Delsarte–Yudin and Cohn–Woo three-point bounds for 53 particles on the sphere S⁶ with the Riesz repulsion 1/r⁶

N = 53 classical particles lie on the unit sphere in ℝ⁷, and r is the chord between two. The energy E sums 1/r⁶ over all 1378 pairs, and E₀ is its minimum.

Bounds are rounded outwards (lower ones down, upper ones up). The percentages that pairs and triples leave or close come from the printed bounds.

With t = x·y = 1 − r²/2, a pair has f(t) = 1/(2 − 2t)³. The zonal polynomials of S⁶ are P₁ = t, P₂ = (7t² − 1)/6, P₃ = (3t³ − t)/2, P₄ = (33t⁴ − 18t² + 1)/16, P₅ = (143t⁵ − 110t³ + 15t)/48, … By the addition theorem, each structure factor S_k = 1 + (2/53) Σ_pairs P_k(t) is a sum of squares. For h = Σ c_k P_k,
E = 1404.5 c₀ − 26.5 h(1) + Σ_pairs (f − h) + 26.5 Σ_(k≥1) c_k S_k,
so E₀ ≥ 1404.5 c₀ − 26.5 h(1) if h ≤ f and c₁, c₂, … ≥ 0.

Where should h touch f? The uniform moments are ⟨t^j⟩ = 0, 1/7, 0, 1/21, 0, … If S₁ to S_m vanished, a particle's 52 partners would have Σ t^j = 53⟨t^j⟩ − 1 = −1, 46/7, −1, 32/21, −1, … up to j = m. Rule m, the Gauss or Radau quadrature for these sums, puts w partners at each root t of a polynomial. As f's derivatives are nonnegative, its Hermite interpolant there is an h ≤ f. Each has c_k ≥ 0, and proves E₀ ≥ 26.5 Σ w f. The last column is the rule's own 1 + Σ w P_(m+1)(t), which no real configuration can make negative. All entries are calculated from the unrounded t and w.
m | polynomial | t (w) | f(t) | lower bound | S_(m+1)
1 | 52t + 1 | −0.019 (52) | 0.1181 | 162 | −7.6
2 | (t + 1)(119t − 13) | −1 (6.02), 0.109 (45.98) | 0.01563, 0.1769 | 217 | −7.4
3 | 105t² + 14t − 13 | −0.425 (22.56), 0.291 (29.44) | 0.04322, 0.3514 | 300.0 | −1.2
4 | (t + 1)(117t² + 2t − 13) | −1 (0.89), −0.342 (25.06), 0.325 (26.05) | 0.01563, 0.05172, 0.4063 | 315.12 | 0.26
At m = 5, 54t³ + 63t² − 4t − 7 has a root outside (−1, 1). Rule 4 has S₆ = 3.6, S₇ = −0.0076, S₈ = 0.89, S₉ = 0.17, S₁₀ = 2.2. Imposing S_k ≥ 0 up to k = 18 gives 315.13.

For an explicit h of degree 4, round the nodes to −1, −0.34, −0.34, 0.32, 0.32 (doubled where h is tangent). Calculated unrounded and shown to 6 decimals, f's divided differences are
order 0: 0.015625, 0.051951, 0.051951, 0.397542, 0.397542
order 1: 0.05504, 0.116309, 0.523623, 1.753863
order 2: 0.092832, 0.617143, 1.864
order 3: 0.397205, 1.889178
order 4: 1.130282
h = 0.015625 + 0.05504(t + 1) + 0.092832(t + 1)(t + 0.34) + 0.397205(t + 1)(t + 0.34)² + 1.130282(t + 1)(t + 0.34)²(t − 0.32)
= 0.106333 + 0.33835t + 1.051749t² + 1.934389t³ + 1.130282t⁴
= 0.310406 + 0.983147 P₁ + 1.429943 P₂ + 1.289593 P₃ + 0.548016 P₄.
Here f − h = (t + 1)(t + 0.34)²(t − 0.32)² f⁽⁵⁾(ξ)/120 ≥ 0, h(1) = 4.5611 and E₀ ≥ 315.0.

Could real particles follow rule 4? Call its shells A, B, C. The polynomials ℓ_a = Σ ℓ_ak P_k that are 1 on shell a and 0 on the others are 0.0364 + 0.0196 P₁ + 0.9832 P₂, 0.4148 − 1.5385 P₁ − 1.9533 P₂, 0.5487 + 1.5189 P₁ + 0.9701 P₂. Sums of their products would be uniform averages, so a pair in shell c, at t, would carry 53 Σ ℓ_ak ℓ_bk P_k(t)/n_k − ℓ_a(1)δ_bc − ℓ_b(1)δ_ac triangles with the other sides a and b, where n_k = 1, 7, 27 counts harmonics. The table uses the unrounded t and ℓ, and takes each triangle on one of its sides.
ab on c | Gram determinant | count
AA on A | −4 | −0.114
AB on A | −1.801 | 0.336
AC on A | −0.456 | −0.332
BB on A | −0.468 | −1.31
BC on A | −0.0003 | 26.038
CC on A | −0.422 | 0.34
BB on B | 0.569 | 8.92
BC on B | 0.737 | 15.19
CC on B | 0.6 | 9.93
CC on C | 0.752 | 15.479
The count is negative for AA on A, AC on A and BB on A. The count is positive, although a negative determinant forbids the triangle, for AB on A, BC on A and CC on A.

For three distinct particles x, y, z let u = x·y, v = x·z, p = y·z − uv and q = (1 − u²)(1 − v²). The zonal polynomials of the azimuths about x become Q₀ = 1, Q₁ = p, Q₂ = (6p² − q)/5, Q₃ = (8p³ − 3pq)/5, Q₄ = (80p⁴ − 48p²q + 3q²)/35, Q₅ = (24p⁵ − 20p³q + 3pq²)/7, … Averaged over triples, M_k[i, j] = 51⟨u^i v^j Q_k⟩ + ⟨u^(i+j) (1 − u²)^k⟩ is positive semidefinite, by the same addition theorem, and the Gram determinant requires q ≥ p². A semidefinite program adds this up to total degree D, and interval arithmetic verifies its bound.
D | moments | nearest shells t (w) with w > 0.06, uncertified | lower bound | seconds
8 | 40 | −1 (0.8), −0.89 (0.2), −0.34 (25), 0.32 (25.7), 0.42 (0.3) | 315.55 | 0.3
10 | 66 | −1 (0.8), −0.85 (0.2), −0.38 (7), −0.32 (18.1), 0.33 (25.8) | 316.06 | 0.6
12 | 101 | −1 (0.8), −0.54 (1.1), −0.33 (24.1), 0.06 (0.2), 0.33 (25.6) | 316.32 | 2.5
14 | 146 | …, −0.61 (0.6), −0.34 (24.1), −0.16 (0.6), 0.14 (0.5), 0.33 (25.3) | 316.50 | 7.8
16 | 203 | …, −0.41 (1.8), −0.33 (23), 0.03 (0.1), 0.22 (1), 0.33 (24.8) | 316.54 | 38

The best of 1000 numerical descents has, numerically, 5 kinds of site (15 + 15 + 10 + 10 + 3), with t from −0.997 to 0.387. Its verified energy gives 316.54 ≤ E₀ ≤ 319.01. Pairs alone leave 1.2% of the upper bound. Triples close 10.8% of that at D = 8, 24.0% at D = 10, 30.7% at D = 12, 35.3% at D = 14 and 36.3% at D = 16, leaving 0.77%.

At D = 10 the gain over pairs (uncertified) falls to 78% without M₀, 21% without M₁, 56% without M₂ and 32% without M₃. It stays above 95% without any one of q ≥ p², M₄ and M₅. At D = 16, S₁ to S₈ are 0.00023, 0.00034, 0, 0.042, 0.27, 3.5, 0.11, 0.88 in the relaxed optimum (where 0 means under 10⁻⁴) and 0.0017, 0.012, 0.038, 0.081, 0.13, 3.6, 0.068, 0.91 in the trial. On the trial, the certificate's slack comes from M₃ (26%), M₂ (20%), M₀ (19%), penalized triangles (17%), M₁ (15%) and smaller terms (3%). No pair's slack can exceed the gap, so interval bounds on it show that a ground state has every r ≥ 0.63.